²⁹Si in the p1/2–s1/2–d5/2 shell model with a Gaussian force, spin 1/2

²⁹Si is modelled as eight protons and nine neutrons outside an inert ¹²C core, in the finite basis of the orbits 0p1/2, 1s1/2 and 0d5/2 at ε = 0, 3.1 and 3.9 MeV. They interact only through the force v exp(−r₁₂²/(0.8 b)²), for oscillator orbitals of length b, with v = −48, −32, 16 and 80 MeV in triplet-even, singlet-even, triplet-odd and singlet-odd states. Bound E, the lowest of the 15 levels with spin I = 1/2 and either parity.

Bounds are rounded outwards (lower ones down, upper ones up). Gaps come from the printed numbers.

Diagonal elements of the interaction V, in MeV:
p1/2–p1/2, J = 0, 1: −0.91, −1.94
p1/2–s1/2, J = 0, 1: −2.72, −0.88 (T = 0) and 0.56, −0.23 (T = 1)
p1/2–d5/2, J = 2, 3: −2.29, −1.80 (T = 0) and 0.40, −0.81 (T = 1)
s1/2–s1/2, J = 0, 1: −1.65, −2.47
s1/2–d5/2, J = 2, 3: 0.20, −2.08 (T = 0) and −0.70, 0.34 (T = 1)
d5/2–d5/2, J = 0…5: −1.64, 0.02, −0.29, −0.71, −0.10, −2.24
Between J = 0 pairs in p1/2, s1/2, d5/2, V ≈ [−0.91, −0.35, −1.45; −0.35, −1.65, −0.61; −1.45, −0.61, −1.64].

Average over all determinants of protons (p1/2)² (s1/2)² (d5/2)⁴, neutrons (p1/2)² (s1/2)² (d5/2)⁵. Pair counts times means of the unrounded V, isospin 0 then 1, are 3·(−1.9359) + 3·(−0.9134) for p1/2–p1/2, 4·(−1.3427) + 12·(−0.0348) for p1/2–s1/2, 9·(−2.0001) + 27·(−0.3069) for p1/2–d5/2, 3·(−2.4696) + 3·(−1.6464) for s1/2–s1/2, 9·(−1.1313) + 27·(−0.0886) for s1/2–d5/2 and (35/3)·(−1.4052) + (73/3)·(−0.2681) for d5/2–d5/2. With Σε = 47.5, this centroid, taken without regard to spin, is −40.96.

H is the sum over 136 pairs of V + (ε₁ + ε₂)/16, whose lowest eigenvalues, with their (J, T), are at least −3.038 (1⁺, 0), −2.789 (0⁺, 1), −2.527 (0⁻, 0), −2.085 (3⁺, 0) and −2.044 (2⁻, 0). So E ≥ 136·(−3.038) ≥ −413.17. By Sasaki's bound one pair state holds at most (17 − 1)/2 = 8 pairs, so filling the multiplets gives E ≥ 24·(−3.038) + 24·(−2.789) + 8·(−2.527) + 56·(−2.085) + 24·(−2.044) ≥ −325.88.

Minimizing ⟨H⟩ over two-body density matrices that obey necessary conditions gives a lower bound. Coupled to good angular momentum, the matrix has 30 entries, with ⟨I²⟩ = 3/4 and ⟨T²⟩ ≥ 3/4. D, Q and G require ⟨O†O⟩ ≥ 0 for O = aa, a†a† and a†a, and T1 and T2 require ⟨O†O + OO†⟩ ≥ 0 for a†a†a† and a†a†a, in blocks labelled by the rank, parity and isospin of O. Where a row's optimum clearly violates a block not yet imposed, one is named.
conditions | blocks, largest size | E ≥ | gap | violated eigenvalue | time
D | 16, 3 | −327.42 | 13739% | G(1⁺, 0): −20 | 20 ms
DQ | 32, 3 | −45.32 | 111% | G(5⁺, 0): −0.088 | 30 ms
DG | 36, 3 | −49.46 | 311% | Q(3⁺, 0): −0.23 | 40 ms
DQG | 52, 3 | −44.70 | 81% | T2(5/2⁺, 1/2): −0.032 | 50 ms
+T1 | 75, 8 | −44.70 | 81% | T2(5/2⁺, 1/2): −0.032 | 70 ms
+T2 | 102, 24 | −44.44 | 68% | – | 0.3 s
From above, diagonalization in the better parity sector (43 states, 50 ms) gives −43.03. So −44.44 ≤ E ≤ −43.03 MeV, with the lower bound from the +T2 row, whose own certificate isn't printed. Gaps to that upper bound are shares of 2.07 MeV, the trial state's gain below the centroid.

In the trial state, the DQG certificate's squares make up its gap of 1.67 MeV (G 67%, Q 33%). Of its 20 G blocks, these matter most. Listed, from unrounded values, are the lowest eigenvalue at the DQ optimum, the MeV lost if the block is dropped, its squares' value in the trial state, and the main transitions in its leading square.
block | eigenvalue | loss | value | transitions
(1⁺, 0) | −0.06 | 0.16 | 0.19 | 90% d5/2→d5/2, 7% p1/2→p1/2
(3⁻, 0) | −0.02 | 0.070 | 0.07 | 94% d5/2→p1/2, 6% p1/2→d5/2
(3⁺, 0) | −0.07 | 0.038 | 0.74 | 81% d5/2→d5/2, 13% d5/2→s1/2, 6% s1/2→d5/2

The orbits' occupations (uncertified), and the number of pairs in the fullest J = 0 isotriplet:
optimum | p1/2 | s1/2 | d5/2 | pairs
DQ | 3.93 | 3.76 | 9.31 | 4.07
DQG | 3.95 | 3.57 | 9.48 | 3.44
+T1 | 3.95 | 3.57 | 9.48 | 3.44
+T2 | 3.96 | 3.61 | 9.43 | 3.34
diagonalization | 3.99 | 2.90 | 10.12 | 2.99

The lowest level of each of these spins, with the same H, has these two lower bounds and upper bound:
I | DQG | +T2 | E ≤
1/2 | −44.70 | −44.44 | −43.03
3/2 | −44.94 | −44.63 | −40.85
5/2 | −45.08 | −44.65 | −43.74
7/2 | −45.15 | −44.38 | −41.72
9/2 | −44.55 | −43.99 | −42.64
11/2 | −43.55 | −43.44 | −41.47
13/2 | −42.35 | −42.35 | −42.34
These figures can't order I = 1/2, 3/2, 7/2 or 9/2 against I = 5/2. Above the I = 5/2 level, I = 13/2 lies at 1.39 to 2.31 and I = 11/2 lies at 0.30 to 3.18 MeV.